Eight s and d bosons between the U(5), O(6) and SU(3) limits: the lowest L = 0 level

In the interacting boson model of a nucleus, eight bosons occupy one s and five d states. With n_d the number of d bosons, d̃_m = (−1)^m d_(−m) and T_k = [d† × d̃] coupled to rank k,
H = −Q·Q + 2 T₃·T₃, Q = d†s + s†d̃ − 0.6 (√7/2) T₂,
in units of the quadrupole strength. Bound E, the lowest energy with angular momentum L = 0.

After allowing for any numerical error, bounds are rounded outwards (lower ones down, upper ones up), and gaps come from the printed numbers. In the pair matrices, diagonal elements are rounded down, and the others away from zero.

Q = 0.4 Q′ + 0.6 Q″ mixes generators of O(6) and SU(3), so Q·Q = 0.4 Q′·Q′ + 0.6 Q″·Q″ − 0.42 T₂·T₂. In the labels σ of O(6) and τ of O(5), Q′·Q′ = σ(σ + 4) − τ(τ + 3), while Q″·Q″ = C/2 − 3L(L + 1)/8 with the SU(3) Casimir C = λ² + μ² + λμ + 3λ + 3μ, and T₂·T₂ = [4n_d(n_d + 5) − 4τ(τ + 3) + L(L + 1)]/14. Also T₃·T₃ = τ(τ + 3)/2 − L(L + 1)/10. So at L = 0, H = f − 0.4 σ(σ + 4) − 0.3 C, with f = 0.6 n_d + 0.12 n_d² + 1.28 τ(τ + 3), and E is at least the sum of the parts' minima. This L allows τ = 0, 3, 6 with n_d = τ, τ + 2, …, and f is least at n_d = 0, τ = 0. With σ ≤ 8 and C ≤ 16·19 (at λ = 16, μ = 0), E ≥ 0 − 38.4 − 91.2 ≥ −129.60. The first two parts both conserve τ, and together are tridiagonal in n_d, since σ(σ + 4) = 8·12 − P†P with P = d̃·d̃ − s². At τ = 0 the diagonal is (−16, −20.72, −18.08, −8.08, 9.28) and the off-diagonal −0.4·(√560, √840, √648, √176), with no eigenvalue below −35.38. Next, τ = 3 has none below −10.95 and τ = 6 none below 38.83. So E ≥ −35.38 − 91.2 ≥ −126.58.

H is also a sum over 28 pairs, once one-body terms are shared among 7 partners. On the pair states (s², d²) of spin 0, (sd, d²) of spin 2 and d² of spin 4, the pair Hamiltonian, rounded so that its lowest eigenvalues can only fall, is [−1.4286, −4.4722; −4.4722, −6.5258], [−2.5472, 2.245; 2.245, 3.8042] and 0.3742, with lowest eigenvalues ≥ −9.1247, −3.2606 and 0.3742. So E ≥ 28·(−9.1247) ≥ −255.50. Fixing ⟨L·L⟩ = 0 gives −151.61. That optimum is no state, since its unrounded moments give ⟨|d†s − s†d̃|²⟩ ≈ −65 and ⟨T₃·T₃⟩ ≈ −15.

Squares of one-body operators can't be negative, so they can be subtracted from H first, as can any multiple of L·L, which vanishes in this sector. The best choice, rounded, is O₁†·O₁ + 1.96 T₃·T₃ + 0.359 L·L, with O₁ = −0.22 d†s + 0.32 s†d̃ + 0.04 (√7/2) T₂. The pair matrices become [−1.4978, −4.1573; −4.1573, 1.8352], [−3.4473, 2.2376; 2.2376, 1.394] and −4.3208, with lowest eigenvalues ≥ −4.3102, −4.3231 and −4.3208. So E ≥ 28·(−4.3231) ≥ −121.05. Unrounded, the bound is −120.90. Reoptimized, it falls to −121.20 without the squares of rank 2 and −126.52 without T₃·T₃, while any other one kind can be left out to these digits.

The lowest L = 0 states of the three symmetry limits, and diagonalization (105 states), give upper bounds. The relaxations' moments are uncertified.
source | bound on E | ⟨n_d⟩ | ⟨n_d²⟩ | ⟨Q·Q⟩ | ⟨T₃·T₃⟩
U(5) vibrator | ≤ −39.99 | 0 | 0 | 40.00 | 0
O(6) γ-soft rotor | ≤ −100.96 | 3.11 | 12.06 | 100.97 | 0.00
SU(3) rotor | ≤ −108.37 | 4.98 | 26.80 | 117.57 | 4.59
diagonalization | ≤ −114.52 | 4.03 | 18.55 | 118.65 | 2.06
with squares (20 ms) | ≥ −120.90 | 4.17 | 21.28 | 120.90 | 0.00
pairs and L·L (20 ms) | ≥ −151.61 | 4.96 | 39.72 | 121.82 | −14.89
So −120.90 ≤ E ≤ −114.52, with the lower bound from the unrounded squares, which aren't printed. Relative to the quadrupole energy 118.65, the gaps are 13% for the separate Casimirs, 10% for the tridiagonal bound, 31% for pairs with ⟨L·L⟩ fixed and 5.4% with squares.

Two lower bounds and the upper bound, for even L up to 8:
L | tridiagonal | with squares | E ≤
0 | −126.58 | −120.90 | −114.52
2 | −120.85 | −118.73 | −110.44
4 | −111.95 | −113.54 | −101.96
6 | −99.84 | −104.84 | −89.82
8 | −84.47 | −91.28 | −74.58
E(2) − E(0) lies between −4.21 and 10.46, so these bounds don't order the two.